Envelope bounds from Coulomb and oscillator tangents

(a) A particle in three dimensions has H = −∇² + V with V = r − 2/√r (ħ²/2m = 1). E(n, ℓ) is the level with n radial nodes and angular momentum ℓ. Enclose E(0, 1), E(1, 2) and E(1, 5).
(b) As in (a), with V = 2r − 2/√r.
(c) As in (a), with V = 4r − 2/√r.

Bounds are rounded outwards (lower ones down, upper ones up). Percentage gaps come from the rounded numbers as printed.

(a) Here V′ = 1 + 1/r^(3/2), and
  (r²V′)′ = 2r + 1/(2√r) ≥ 0
  (V′/r)′ = −1/r² − 5/(2r^(7/2)) ≤ 0
So V is convex in −1/r and concave in r². It lies above each tangent A − Z/r, with levels A − Z²/(2n + 2ℓ + 2)², and below each tangent B + ω²r², with levels B + ω(4n + 2ℓ + 3).

E(0, 1). The best Coulomb contact solves r³V′ = 8, near r = 1.78. At r = 16/9, Z = r²V′ = 364/81 and A = V + rV′ = 101/36, so E ≥ 101/36 − (91/81)² = 40505/26244 > 1.54. For the oscillator r³V′ = 25/2 near 2.11. At r = 9/4, ω² = V′/(2r) = 70/243 and B = V − rV′/2 = −13/24, so E ≤ −13/24 + 5√(70/243) = 5√210/27 − 13/24 < 2.15.

E(1, 2). The best Coulomb contact solves r³V′ = 32, near r = 2.99. At r = 25/9, Z = r²V′ = 760/81 and A = V + rV′ = 223/45, so E ≥ 223/45 − (95/81)² > 3.58. For the oscillator r³V′ = 121/2 near 3.76. At r = 4, ω² = V′/(2r) = 9/64 and B = V − rV′/2 = 3/4, so E ≤ 3/4 + 11√(9/64) = 39/8 < 4.88.

E(1, 5). The best Coulomb contact solves r³V′ = 98, near r = 4.46. At r = 169/36, Z = r²V′ = 31369/1296 and A = V + rV′ = 2089/234, so E ≥ 2089/234 − (31369/18144)² > 5.93. For the oscillator r³V′ = 289/2 near 5.10. At r = 49/9, ω² = V′/(2r) = 1665/16807 and B = V − rV′/2 = 104/63, so E ≤ 104/63 + 17√(1665/16807) < 7.01.

The bounds, and their gap as a share of the state's kinetic energy, are
level | lower | upper | numerical (uncertified) | kinetic energy (uncertified) | gap
E(0, 1) | 1.54 | 2.15 | 1.918 | 1.38 | 44%
E(1, 2) | 3.58 | 4.88 | 4.501 | 2.07 | 63%
E(1, 5) | 5.93 | 7.01 | 6.703 | 2.71 | 40%

(b) Here V′ = 2 + 1/r^(3/2), and
  (r²V′)′ = 4r + 1/(2√r) ≥ 0
  (V′/r)′ = −2/r² − 5/(2r^(7/2)) ≤ 0
So V is convex in −1/r and concave in r².

E(0, 1). The best Coulomb contact solves r³V′ = 8, near r = 1.46. At r = 36/25, Z = r²V′ = 3342/625 and A = V + rV′ = 739/150, so E ≥ 739/150 − (1671/1250)² > 3.13. For the oscillator r³V′ = 25/2 near 1.72. At r = 16/9, ω² = V′/(2r) = 1395/2048 and B = V − rV′/2 = −7/72, so E ≤ −7/72 + 5√(1395/2048) = 15√310/64 − 7/72 < 4.03.

E(1, 2). The best Coulomb contact solves r³V′ = 32, near r = 2.42. At r = 9/4, Z = r²V′ = 93/8 and A = V + rV′ = 25/3, so E ≥ 25/3 − (93/64)² = 76453/12288 > 6.22. For the oscillator r³V′ = 121/2 near 3.02. At r = 25/9, ω² = V′/(2r) = 2493/6250 and B = V − rV′/2 = 23/18, so E ≤ 23/18 + 11√(2493/6250) < 8.23.

E(1, 5). The best Coulomb contact solves r³V′ = 98, near r = 3.57. At r = 225/64, Z = r²V′ = 54465/2048 and A = V + rV′ = 3247/240, so E ≥ 3247/240 − (54465/28672)² > 9.92. For the oscillator r³V′ = 289/2 near 4.08. At r = 4, ω² = V′/(2r) = 17/64 and B = V − rV′/2 = 11/4, so E ≤ 11/4 + 17√(17/64) = 11/4 + 17√17/8 < 11.52.

The bounds, and their gap as a share of the state's kinetic energy, are
level | lower | upper | numerical (uncertified) | kinetic energy (uncertified) | gap
E(0, 1) | 3.13 | 4.03 | 3.728 | 2.06 | 44%
E(1, 2) | 6.22 | 8.23 | 7.675 | 3.20 | 63%
E(1, 5) | 9.92 | 11.52 | 11.077 | 4.22 | 38%

(c) Here V′ = 4 + 1/r^(3/2), and
  (r²V′)′ = 8r + 1/(2√r) ≥ 0
  (V′/r)′ = −4/r² − 5/(2r^(7/2)) ≤ 0
So V is convex in −1/r and concave in r².

E(0, 1). The best Coulomb contact solves r³V′ = 8, near r = 1.19. At r = 121/100, Z = r²V′ = 17391/2500 and A = V + rV′ = 2412/275, so E ≥ 2412/275 − (17391/10000)² > 5.74. For the oscillator r³V′ = 25/2 near 1.39. At r = 36/25, ω² = V′/(2r) = 24725/15552 and B = V − rV′/2 = 239/300, so E ≤ 239/300 + 5√(24725/15552) < 7.11.

E(1, 2). The best Coulomb contact solves r³V′ = 32, near r = 1.94. At r = 49/25, Z = r²V′ = 10479/625 and A = V + rV′ = 2619/175, so E ≥ 2619/175 − (10479/5000)² > 10.57. For the oscillator r³V′ = 121/2 near 2.42. At r = 9/4, ω² = V′/(2r) = 232/243 and B = V − rV′/2 = 17/6, so E ≤ 17/6 + 11√(232/243) = 17/6 + 22√174/27 < 13.59.

E(1, 5). The best Coulomb contact solves r³V′ = 98, near r = 2.86. At r = 25/9, Z = r²V′ = 2635/81 and A = V + rV′ = 973/45, so E ≥ 973/45 − (2635/1134)² > 16.22. For the oscillator r³V′ = 289/2 near 3.26. At r = 49/16, ω² = V′/(2r) = 11488/16807 and B = V − rV′/2 = 263/56, so E ≤ 263/56 + 17√(11488/16807) < 18.76.

The bounds, and their gap as a share of the state's kinetic energy, are
level | lower | upper | numerical (uncertified) | kinetic energy (uncertified) | gap
E(0, 1) | 5.74 | 7.11 | 6.676 | 3.13 | 44%
E(1, 2) | 10.57 | 13.59 | 12.773 | 4.97 | 61%
E(1, 5) | 16.22 | 18.76 | 18.072 | 6.61 | 38%